How low can the lattice energy of rigid-ion KNaS be, over all crystal structures?

Ions are modelled as classical hard spheres with central point charges: K⁺ of radius 1.4 Å, Na⁺ of radius 1 Å and S²⁻ of radius 1.85 Å. Two ions that don't overlap have the energy Z_i Z_j/r, with r in Å, so the unit is e²/(4πε₀ Å), about 14.4 eV. The radii only define a model, which needn't reproduce a real compound. Bound E₀, the infimum of the Ewald energy per formula unit over all periodic arrangements with the composition KNaS, at any density and with any cell.

Bounds are rounded outwards (lower ones down, upper ones up), and the separate crystals' energies up. Gaps come from the printed bounds, as does the final percentage saved, which is rounded up.

Onsager spreads each charge over its ion's surface. By Newton's theorem no pair energy changes, and the total with the self-energies Z²/(2R) is a nonnegative field energy. So E₀ ≥ −(1/1.4 + 1/1 + 4/1.85)/2 ≈ −(0.7143 + 1 + 2.1622)/2 ≥ −1.939. Shells of like sign may overlap, since that only lowers their repulsion. So the cations' shells can grow by δ if the anions' shrink by δ. The best δ solves 1/(1.4 + δ)² + 1/(1 + δ)² = 4/(1.85 − δ)², and δ = 0.09 gives E₀ ≥ −(1/1.49 + 1/1.09 + 4/1.76)/2 ≈ −(0.6711 + 0.9174 + 2.2727)/2 ≥ −1.931.

The contact distances are K–K 2.8, K–Na 2.4, K–S 3.25, Na–Na 2, Na–S 2.85, S–S 3.7, and the radius ratios are 0.76 and 0.54. Each structure type (or its antitype) below has its free parameters tuned within a range and is shrunk until ions touch. Only the nearest shells are listed.
type | S around K | S around Na | touching, to 0.5% | volume (Å³) | E, at most
PbFCl (c/a = 1.82) | 5 at 3.25–3.26, 1 at 4.69 | 4 at 2.85, 8 at 5.21 | K–S, Na–S | 75.7 | −1.6606
half-Heusler | 4 at 3.25, 12 at 6.22 | 4 at 3.25, 12 at 6.22 | K–S | 106 | −1.5503
The first is P4/nmm (origin choice 1) with a = 4.366 and c/a = 1.819, S at (0, 1/2, 0.231), Na at (0, 0, 0), K at (0, 1/2, 0.641). Separate crystals, (1/2) K₂S (fluorite type, −1.5503 each) + (1/2) Na₂S (fluorite type, −1.7679 each), give −1.6591.
The PbFCl type lies 0.2704 above the better smearing bound. No shells overlap in it, so all of that is field energy.

More generally, replace each pair energy by a smooth h_ij(r) that is no larger beyond contact. If the matrix of Fourier transforms ĥ_ij(k) is positive semidefinite, the sum of h over all pairs and self-pairs is a sum of squares over k, so E₀ ≥ −[h_KK(0) + h_NaNa(0) + h_SS(0)]/2. A semidefinite program takes h_ij as a Gaussian-smoothed pair energy plus a polynomial in r² times a Gaussian, and interval arithmetic verifies it. Its dual is the relaxed optimum, a set of neighbour shells (uncertified, and counted only above 0.02 neighbours) that no crystal need have. Gaps are relative to the best lattice energy found.
method | S touching K | S touching Na | h_KK(0), h_NaNa(0), h_SS(0) | lower bound | gap | seconds (per Gaussian width)
ionic radii | – | – | 0.7143, 1.0000, 2.1622 | −1.939 | 17% | –
shifted radii | – | – | 0.671, 0.917, 2.273 | −1.931 | 16% | –
degree 3 | 5.06 | 7.8 | 0.583, 0.826, 2.162 | −1.786 | 7.6% | 0.4
degree 7 | 4.5 | 6.54 | 0.58594, 0.80208, 2.08219 | −1.7352 | 4.5% | 0.8
degree 15 | 4.44 | 6.3 | 0.585, 0.801, 2.076 | −1.7310 | 4.2% | 1.2
degree 23 | 4.44 | 6.3 | 0.58474, 0.80060, 2.07634 | −1.7309 | 4.2% | 1.9
So −1.7309 ≤ E₀ ≤ −1.6606.

nearest shells | relaxed optimum | PbFCl type
K around K | 0.74 at 4.00, 6.21 at 5.74 | 4 at 3.81, 4 at 4.37
Na around K | 5.79 at 3.43, 9.09 at 5.22 | 4 at 3.59, 4 at 5.54
S around K | 4.44 at 3.25, 10.1 at 5.87 | 5 at 3.25–3.26, 1 at 4.69
Na around Na | 5.02 at 2.88, 12.4 at 4.73 | 4 at 3.09, 4 at 4.37
S around Na | 6.3 at 2.85, 15.1 at 5.37 | 4 at 2.85, 8 at 5.21
S around S | 12.2 at 4.43, 6.92 at 6.37 | 4 at 4.37, 4 at 4.79
Without the hard cores between like charges, the gap grows by less than a hundredth of itself.

So forming KNaS from the separate crystals above can save at most 4.4% of their lattice energy.